H, 2.25 bohr off the centre of a cavity of radius 3: a lower bound from the local energy, built term by term

An electron moves at distance a from a nucleus A of charge 1, fixed on the z axis at z = −1.125. Its distance from the point B on that axis at z = 1.125 is b, and a hard wall confines it to b ≤ 3. E is the ground-state energy. In atomic units
  H = −∇²/2 + V, with V = −1/a.
A large variational calculation gives E ≈ −0.032793 (computed). The task is to prove a lower bound without a basis set.

The configurations are |a − b| ≤ 2.25 ≤ a + b with b ≤ 3. Let c = (a² + b² − 5.0625)/(2ab), the cosine of the angle between the directions to A and B. The lowest state is unique and has no nodes, so it is a function of a and b. With Δ = ∇²,
  |∇a|² = 1, |∇b|² = 1, ∇a·∇b = c, Δa = 2/a, Δb = 2/b.

The local energy of φ = exp(−S) is
  W = Hφ/φ = V + ΔS/2 − |∇S|²/2.
For any state ψ of this form, integration by parts gives ⟨ψ|H − W|ψ⟩ = ∫|∇ψ − ψ∇φ/φ|²/2 ≥ 0, so E ≥ inf W (Barta's inequality). Here S must be finite inside the region. It may have cusps, but no kink across a surface, which would add a delta function to W. W is concave in the coefficients of S, so optimizing them is a convex problem with one constraint for each configuration, and only a few constraints are active. Adding a multiple of f to S changes W at the rate Δf/2 − ∇S·∇f. It can raise the best bound by at most its coefficient times the sum of these rates, weighted by the active constraints' Lagrange multipliers. Limits are for ε → 0⁺. Where W diverges, the constraint is that its leading coefficient is not negative, and the rates are those of that coefficient. The rates use the printed coefficients. Multipliers and optimized values are only computed. The multipliers add up to 1, apart from those where W diverges, and negligible ones are left out. “Proved” means that W ≥ the bound, with its denominators cleared, was verified rigorously for all configurations by Bernstein subdivision. Proved bounds are rounded down, and the gaps and their percentages come from the bounds and E as printed.

Start with S = αa + β ln(9 − b²), for which
  W = (α − 1)/a − α²/2 − 3β/(9 − b²) + 2αβbc/(9 − b²) − 2(β² + β)b²/(9 − b²)².
With β = −0.2 and α = 1, E ≥ −0.49 is proved, which leaves a gap of 0.46 to the computed E.
At the optimum, the active constraints are:
  (1) a = 4.15, b = 1.9 (on the axis, on the side of B): multiplier 1
  (2) a = ε, b = 2.25 + ε (at A): εW → α − 1, multiplier 0.9
Constraint (1) lies on a = 2.25 + b, where
  W = 4(α − 1)/(9 + 4b) − 3β/(9 − b²) − 2βb²/(9 − b²)² − (α − 2βb/(9 − b²))²/2.

Each new term comes from a scan of simple ones, with constants sized from the variational wave function. Every candidate in turn is added, with all the coefficients roughly optimized, and one is picked by how much of the gap it closes, with a penalty for a long Δf. The other candidates shown are sampled afterwards, favouring those that gain, but leaving out any that beat it or nearly tie. Pairs of the candidates shown are tried too, though some may be skipped. A pair is kept only if it looks clearly better than those tried that include the term picked and have no tiny coefficient. The search also tries dropping a term that it added earlier, or changing any constant in it. These tries are reported only when they are adopted.

Round 1. About 35 candidates are tried for a term γf, including these:
  f = a(a² − b²), Δf = 6a − 2b²/a − 4bc.
  f = a/(10 + b²), Δf = 2/(a(10 + b²)) − 6a/(10 + b²)² − 4bc/(10 + b²)² + 8ab²/(10 + b²)³.
  f = a/(3 + b²), Δf = 2/(a(3 + b²)) − 6a/(3 + b²)² − 4bc/(3 + b²)² + 8ab²/(3 + b²)³.
  f = a⁴, Δf = 20a².
With all the coefficients optimized again:
  f | rates at (1), (2) | weighted sum | best γ | bound
  a(a² − b²) | −29, −5.1 | −34 | −0.029 | −0.24
  a/(10 + b²) | −0.033, 0.066 | 0.026 | 0.66 | −0.48
  a/(3 + b²) | 0.11, 0.12 | 0.22 | 0.089 | −0.47
  a⁴ | −150, 0 | −150 | −0.0026 | −0.39
Keep a(a² − b²), so that S = αa + β ln(9 − b²) + γa(a² − b²).
With γ = −0.03, β = −0.5 and α = 0.9, E ≥ −0.25 is proved, which leaves a gap of 0.22.
At the optimum, the active constraints are:
  (1) a = 1.83, b = 2.03 (on the side of A): multiplier 0.79
  (2) a = 0.29, b = 2.54 (on the axis, on the side of A): multiplier 0.21
Constraint (2) lies on a = b − 2.25, where
  W = γ(4b − 9)/2 − 2γb + 4(α − 1)/(4b − 9) − 9γ(8b − 9)/(4(4b − 9)) − 3β/(9 − b²) − 2βb²/(9 − b²)² − (α − 9γ(8b − 9)/16 + γ(4b − 9)²/8 − γb(4b − 9)/2 − 2βb/(9 − b²))²/2.

Round 2. About 35 candidates are tried for a term δf, including these:
  f = (a² − b²)², Δf = 81/2.
  f = b⁴/(2 + a), Δf = 20b²/(2 + a) − 2b⁴/(a(2 + a)²) − 8b³c/(2 + a)² + 2b⁴/(2 + a)³.
  f = ln(39 + a² − b²), Δf = −81/(4(39 + a² − b²)²).
  f = a/(3 + b²).
  f = a/(1 + b²), Δf = 2/(a(1 + b²)) − 6a/(1 + b²)² − 4bc/(1 + b²)² + 8ab²/(1 + b²)³.
With all the coefficients optimized again:
  f | rates at (1), (2) | weighted sum | best δ | bound
  (a² − b²)² | 20, −100 | −5.2 | −0.00099 | −0.240
  b⁴/(2 + a) | 3.1, −52 | −8.5 | −0.020 | −0.132
  ln(39 + a² − b²) | −0.0032, 0.28 | 0.056 | 1.5 | −0.194
  a/(3 + b²) | 0.023, 0.12 | 0.043 | 0.070 | −0.240
  a/(1 + b²) | 0.14, 0.14 | 0.14 | no gain (meaning under about 1% of what is left to gain)
Keep b⁴/(2 + a), so that S = αa + β ln(9 − b²) + γa(a² − b²) + δb⁴/(2 + a).
With δ = −0.02, γ = −0.02, β = −1 and α = 0.78, E ≥ −0.137 is proved, which leaves a gap of 0.10.
At the optimum, the active constraints are:
  (1) a = 2.08, b = 1.88 (on the side of B): multiplier 1
  (2) a = ε, b = 2.25 + ε (at A): εW → α − 81γ/16 − 6561δ/1024 − 1, multiplier 0.4
  (3) a = 0.75, b = 3 − ε (at the wall, on the axis, on the side of A): ε²W → −β²/2 − β/2, multiplier 0.3

Round 3. About 35 candidates are tried for a term ηf, including these:
  f = a³b², Δf = 6a³ + 12ab² + 12a²bc.
  f = ln(3 + b²), Δf = 6/(3 + b²) − 4b²/(3 + b²)².
  f = a²/(10 + a²), Δf = 6/(10 + a²) − 14a²/(10 + a²)² + 8a⁴/(10 + a²)³.
  f = (a² − b²)².
  f = ln(12 + a² − b²), Δf = −81/(4(12 + a² − b²)²).
With all the coefficients optimized again:
  f | rates at (1), (2), (3) | weighted sum | best η | bound
  a³b² | 18, 0, 0 | 18 | 0.00048 | −0.124
  ln(3 + b²) | −0.24, 0, 0 | −0.24 | −0.098 | −0.116
  a²/(10 + a²) | −0.087, 0, 0 | −0.087 | −0.46 | −0.110
  (a² − b²)² | 20, 0, 0 | 20 | 0.0023 | −0.103
  ln(12 + a² − b²) | −0.068, 0, 0 | −0.068 | −0.19 | −0.124
Keep (a² − b²)², so that S = αa + β ln(9 − b²) + γa(a² − b²) + δb⁴/(2 + a) + η(a² − b²)².
With η = 0.0023, δ = −0.024, γ = −0.018, β = −0.986 and α = 0.784, E ≥ −0.106 is proved, which leaves a gap of 0.073.
At the optimum, the active constraints are:
  (1) a = 2.09, b = 1.75 (on the side of B): multiplier 0.71
  (2) a = 0.375, b = 1.875 (between A and B): multiplier 0.16
  (3) a = 0.45, b = 2.7 (on the axis, on the side of A): multiplier 0.07
  (4) a = 3.55, b = 1.3 (on the axis, on the side of B): multiplier 0.06
  (5) a = 0.75, b = 3 − ε (at the wall, on the axis, on the side of A): ε²W → −β²/2 − β/2, multiplier 0.034

Round 4. About 35 candidates are tried for a term ζf, including these:
  f = a³b².
  f = b³, Δf = 12b.
  f = b², Δf = 6.
  f = ln(9 + a² − b²), Δf = −81/(4(9 + a² − b²)²).
With all the coefficients optimized again:
  f | rates at (1), (2), (3), (4), (5) | weighted sum | best ζ | bound
  a³b² | 23, 6.0, 5.3, 120, 0 | 25 | 0.00026 | −0.097
  b³ | 3.39, 15.4, −63.6, 3.54, 0 | 0.63 | 0.0054 | −0.101
  b² | 0.29, 4.5, −17, 0.81, 0 | −0.22 | no gain
  ln(9 + a² − b²) | −0.17, −0.63, 5.8, −0.22, 0 | 0.17 | 0.29 | −0.082
Keep ln(9 + a² − b²), so that S = αa + β ln(9 − b²) + γa(a² − b²) + δb⁴/(2 + a) + η(a² − b²)² + ζ ln(9 + a² − b²).
With ζ = 0.3, η = 0.0051, δ = −0.015, γ = −0.0343, β = −1 and α = 0.733, E ≥ −0.084 is proved, which leaves a gap of 0.051.
At the optimum, the active constraints are:
  (1) a = 1.6, b = 1.97 (on the side of A): multiplier 0.59
  (2) a = 2.9, b = 0.65 (on the axis, on the side of B): multiplier 0.29
  (3) a = 0.51, b = 1.74 (between A and B): multiplier 0.07
  (4) a = 0.28, b = 2.53 (on the axis, on the side of A): multiplier 0.05
  (5) a = 0.75, b = 3 − ε (at the wall, on the axis, on the side of A): ε²W → −β²/2 − β/2, multiplier 0.33
  (6) a = ε, b = 2.25 + ε (at A): εW → α − 81γ/16 − 6561δ/1024 − 1, multiplier 0.045

Round 5. About 30 candidates are tried for a term κf, including these:
  f = b⁴/(5 + a), Δf = 20b²/(5 + a) − 2b⁴/(a(5 + a)²) − 8b³c/(5 + a)² + 2b⁴/(5 + a)³.
  f = ln(11 − b²), Δf = −6/(11 − b²) − 4b²/(11 − b²)².
  f = a²/(0.5 + a), Δf = 6/(0.5 + a) − 6a/(0.5 + a)² + 2a²/(0.5 + a)³.
  f = b⁴, Δf = 20b².
  f = b⁶, Δf = 42b⁴.
  f = b, Δf = 2/b. It makes εW → κ at a = 2.25 + ε, b = ε, so κ ≥ 0.
  f = ln(12 + a² − b²).
With all the coefficients optimized again:
  f | rates at (1), (2), (3), (4), (5), (6) | weighted sum | best κ | bound
  b⁴/(5 + a) | 1.6, 0.43, 7.3, −21, 0, −1.0 | 0.48 | 0.029 | −0.074
  ln(11 − b²) | −0.070, −0.22, −0.65, 1.4, 0, 0 | −0.081 | −0.079 | −0.078
  a²/(0.5 + a) | −0.20, −0.25, 1.4, 1.2, 0, 0 | −0.033 | no gain
  b⁴ | 11, 3.6, 39, −93, 0, 0 | 5.6 | 0.0027 | −0.073
  b⁶ | 150, 3.3, 230, −640, 0, 0 | 74 | 0.000086 | −0.077
  b | −0.404, 0.933, 0.979, −2.02, 0, 0 | −0.00026 | no gain
  ln(12 + a² − b²) | −0.013, −0.16, −0.32, 1.6, 0, 0 | 0.0035 | no gain
Keep b⁴, so that S = αa + β ln(9 − b²) + γa(a² − b²) + δb⁴/(2 + a) + η(a² − b²)² + ζ ln(9 + a² − b²) + κb⁴.
With κ = 0.0027, ζ = 0.18, η = 0.003, δ = −0.022, γ = −0.0235, β = −0.996 and α = 0.752, E ≥ −0.075 is proved, which leaves a gap of 0.042.
At the optimum, the active constraints are:
  (1) a = 1.97, b = 2.16 (on the side of A): multiplier 0.51
  (2) a = 2.95, b = 0.7 (on the axis, on the side of B): multiplier 0.27
  (3) a = 0.375, b = 1.875 (between A and B): multiplier 0.17
  (4) a = 0.36, b = 2.61 (on the axis, on the side of A): multiplier 0.05
  (5) a = 0.75, b = 3 − ε (at the wall, on the axis, on the side of A): ε²W → −β²/2 − β/2, multiplier 0.16

Round 6. About 30 candidates are tried for a term νf, including these:
  f = a⁴.
  f = ab, Δf = 2a/b + 2b/a + 2c. It makes εW → 9ν/4 at a = 2.25 + ε, b = ε, so ν ≥ 0.
  f = b³.
  f = a²/(5 + a), Δf = 6/(5 + a) − 6a/(5 + a)² + 2a²/(5 + a)³.
  f = a²/(1 + a²), Δf = −2(a² − 3)/(1 + a²)³.
  f = ln(29 − b²), Δf = −6/(29 − b²) − 4b²/(29 − b²)².
One more from the sample is left out, because its weighted sum of rates is unreliable.
With all the coefficients optimized again:
  f | rates at (1), (2), (3), (4), (5) | weighted sum | best ν | bound
  a⁴ | 5.3, 17, 1.3, 0.76, 0 | 7.6 | 0.00055 | −0.070
  ab | −2.5, 3.0, 3.6, −0.13, 0 | 0.14 | no gain
  b³ | −5.0, 3.2, 15, −43, 0 | −1.3 | −0.0022 | −0.071
  a²/(5 + a) | −0.21, −0.15, 0.47, 0.15, 0 | −0.060 | −0.13 | −0.069
  a²/(1 + a²) | −0.19, −0.049, 1.7, 0.37, 0 | 0.20 | 0.055 | −0.066
  ln(29 − b²) | 0.089, −0.073, −0.19, 0.51, 0 | 0.019 | 0.086 | −0.072
Keep a²/(1 + a²), so that S = αa + β ln(9 − b²) + γa(a² − b²) + δb⁴/(2 + a) + η(a² − b²)² + ζ ln(9 + a² − b²) + κb⁴ + νa²/(1 + a²).
With ν = 0.06, κ = 0.0045, ζ = 0.11, η = 0.0022, δ = −0.0277, γ = −0.0184, β = −0.988 and α = 0.7294, E ≥ −0.067 is proved, which leaves a gap of 0.034.

In all, S = 0.7294a − 0.988 ln(9 − b²) − 0.0184a(a² − b²) − 0.0277b⁴/(2 + a) + 0.0022(a² − b²)² + 0.11 ln(9 + a² − b²) + 0.0045b⁴ + 0.06a²/(1 + a²)
gives E ≥ −0.067. The gap is 7.5% of the first one. Optimized, all the terms give −0.066, and leaving out one that was added earlier would give:
  without a(a² − b²): −0.119
  without b⁴/(2 + a): −0.116
  without (a² − b²)²: −0.086
  without ln(9 + a² − b²): −0.075
  without b⁴: −0.082